Ground state of a quantum graph with one independent loop and four Dirichlet ends

The wires are BC, BD, CD, CE, EG, GH, EO, FO of length 1; AB, DF, FO, GO of length 2. On each, the Hamiltonian is −d²/dx². At an end marked O, ψ = 0. At the vertices A to H, ψ is continuous and its outgoing slopes add up to zero. Bound the lowest level λ₁.

Bounds are rounded outwards (lower ones down, upper ones up), and the tabulated energies are rounded up. Gaps come from the printed bounds.

The total length is 16, and cutting AB or GH would isolate a part from O, so rearrangement onto an interval with one free end gives λ₁ ≥ π²/1024 ≥ 0.00963.

The torsion function w solves −w″ = 1. Its vertex values, named after the vertices, obey Σ(own − neighbour's)/ℓ = Σℓ/2, summed over a vertex's wires, of lengths ℓ:

A − B = 2
−A + 5B − 2C − 2D = 4
−2B + 6C − 2D − 2E = 3
−2B − 2C + 5D − F = 4
−2C + 6E − 2G = 3
−D + 4F = 5
−2E + 5G − 2H = 4
−2G + 2H = 1

So (A, B, C, D, E, F, G, H) = (1526, 1282, 1072, 1126, 625, 434, 620, 681)/122.

wire | ℓ | w, with x from the first end | maximum | ∫w | ∫w²
AB | 2 | 763/61 − x²/2 | 12.508 at A | 23.683 | 281.15
BC | 1 | 641/61 − 149x/122 − x²/2 | 10.51 at B | 9.731 | 94.94
BD | 1 | 641/61 − 95x/122 − x²/2 | 10.51 at B | 9.952 | 99.18
CD | 1 | 536/61 + 115x/122 − x²/2 | 9.231 at x = 115/122 | 9.092 | 82.67
CE | 1 | 536/61 − 193x/61 − x²/2 | 8.787 at C | 7.038 | 50.66
DF | 2 | 563/61 − 112x/61 − x²/2 | 9.230 at D | 13.454 | 95.91
EG | 1 | 625/122 + 28x/61 − x²/2 | 5.228 at x = 28/61 | 5.186 | 26.89
GH | 1 | 310/61 + x − x²/2 | 5.582 at H | 5.415 | 29.35
EO | 1 | 625/122 − 282x/61 − x²/2 | 5.123 at E | 2.645 | 9.18
FO | 1 | 217/61 − 373x/122 − x²/2 | 3.557 at F | 1.862 | 4.52
FO | 2 | 217/61 − 95x/122 − x²/2 | 3.557 at F | 4.224 | 11.07
GO | 2 | 310/61 − 94x/61 − x²/2 | 5.082 at G | 5.749 | 20.87

For a positive function, the least value of −w″/w is a lower bound (Barta), so λ₁ ≥ 1/max w ≥ 0.07994. As a trial state, w gives λ₁ ≤ ∫w/∫w² ≈ 98.03/806.4, at most 0.1216.

A bound on λ₂ comes from the trace of the Green function. Between vertices it is the inverse R of the conductance matrix, and 183R has the lower triangle

A: 652
B: 286 286
C: 189 189 210
D: 200 200 168 232
E: 81 81 90 72 117
F: 50 50 42 58 18 106
G: 54 54 60 48 78 12 174
H: 54 54 60 48 78 12 174 357

Setting ψ = 0 at all vertices lowers no level, and reduces Σ1/λₙ by T = Σℓ(Rᵤᵤ + Rᵤᵥ + Rᵥᵥ)/3 = (2448 + 685 + 718 + 610 + 417 + 792 + 369 + 705 + 117 + 106 + 212 + 348)/549 = 2509/183. It leaves the lowest levels π²/4 and π²/4. So 1/λ₁ ≤ T + 4/π², or λ₁ ≥ 0.07084, and 1/λ₂ ≤ T + 8/π² − 1/0.1216, or λ₂ ≥ 0.158.

The energy of w is 98.03/806.4 ≈ 0.12156, and its variance is 16/806.4 − 0.12156² ≈ 0.00506. Temple's bound is 0.12156 − 0.00506/(0.158 − 0.12156), which leaves nothing. Each further step solves −v″ = w and replaces w by v. The table gives its energy and variance, and Temple's bound both with λ₂ ≥ 0.158 and with λ₂ ≥ 0.433, which an exact count of levels proves.

step | upper | variance | lower, with 0.158 | with 0.433 | smaller gap/upper | time so far
1 | 0.1216 | 0.00506 | no bound | 0.1053 | 13% | <1 ms
2 | 0.1150233 | 0.0001315 | 0.11196 | 0.11460 | 0.37% | 2 ms
3 | 0.114684 | 7.77×10⁻⁶ | 0.114504 | 0.114659 | 0.022% | 4 ms
4 | 0.114662113 | 5.14×10⁻⁷ | 0.1146502 | 0.1146604 | 0.0015% | 6 ms